Uncertainty principles compared for a linear-plus-quadratic potential in three dimensions

A particle in three dimensions has H = −∇² + V with V = 9r² + r/2 (ħ²/2m = 1). E₀ is its lowest energy. Find which inequalities for the kinetic energy T bound E₀, and how well.

Bounds are rounded outwards (lower ones down, upper ones up). Gaps and percentages come from the rounded numbers as printed.

The ground state has no node, so work among radial states. Here ∇²ψ = ψ″ + 2ψ′/r, with weight r².

The radial field r^q has divergence (q + 2)r^(q − 1), so Cauchy–Schwarz gives 4T⟨r^(2q)⟩ ≥ (q + 2)²⟨r^(q − 1)⟩². The power means ⟨r^k⟩^(1/k) grow with k.

Hardy, q = −1. T ≥ (1/4)⟨1/r²⟩, so H ≥ U = 9r² + r/2 + 1/(4r²), and
  r²(U − 16/5) = 9r⁴ + r³/2 − 16r²/5 + 1/4 = (r − 2/5)²(9r² + 77r/10 + 34/25) + (4/25)(r − 9/20)² ≥ 0
gives E₀ ≥ 16/5 = 3.2.

Coulomb, q = 0. With s = 1/⟨1/r⟩, T ≥ 1/s², while ⟨r²⟩ ≥ s² and ⟨r⟩ ≥ s. So ⟨H⟩ ≥ F = 9s² + s/2 + 1/s², and
  s²(F − 25/4) = 9s⁴ + s³/2 − 25s²/4 + 1 = s(s − 7/12)²(9s + 11) + (169/48)(s − 539/1014)² + 1511/292032 ≥ 0
gives E₀ ≥ 25/4 = 6.25.

Intermediate, q = 1/2. With s = ⟨r⟩, ⟨1/√r⟩² ≥ 1/s and T ≥ 25/(16s²), while ⟨r²⟩ ≥ s² and ⟨r⟩ = s. So ⟨H⟩ ≥ F = 9s² + s/2 + 25/(16s²), and
  s²(F − 39/5) = 9s⁴ + s³/2 − 39s²/5 + 25/16 = (s − 5/8)²(9s² + 47s/4 + 11/64) + (16/5)(s − 175/256)² ≥ 0
gives E₀ ≥ 39/5 = 7.8.

Heisenberg, q = 1. With s = √⟨r²⟩, T ≥ 9/(4s²). But ⟨r⟩ ≤ s points the wrong way for r/2, so the minimum of 9s² + s/2 + 9/(4s²), about 9.352, is not shown to be a bound.

Upper bound. The mean energy of any trial state is at least E₀. The state ψ = e^(−a²r²/2) has ⟨rⁿ⁺²⟩/⟨rⁿ⟩ = (n + 3)/(2a²) and ⟨r⟩ = 2/(√π·a), and kinetic energy 3a²/2. So ⟨H⟩ = 3a²/2 + 27/(2a²) + 1/(√π·a), which has a minimum near a = 1.75, and a = 7/4 gives E₀ ≤ 147/32 + 216/49 + 4/(7√π) < 9.3244.

So 7.8000 ≤ E₀ ≤ 9.3244, a gap of 16% of the zero-point energy. Numerically (uncertified) E₀ ≈ 9.32423. On the same scale the lower bounds 3.2000, 6.2500 and 7.8000 miss it by 66%, 33% and 16%, and the upper by 0.0018%.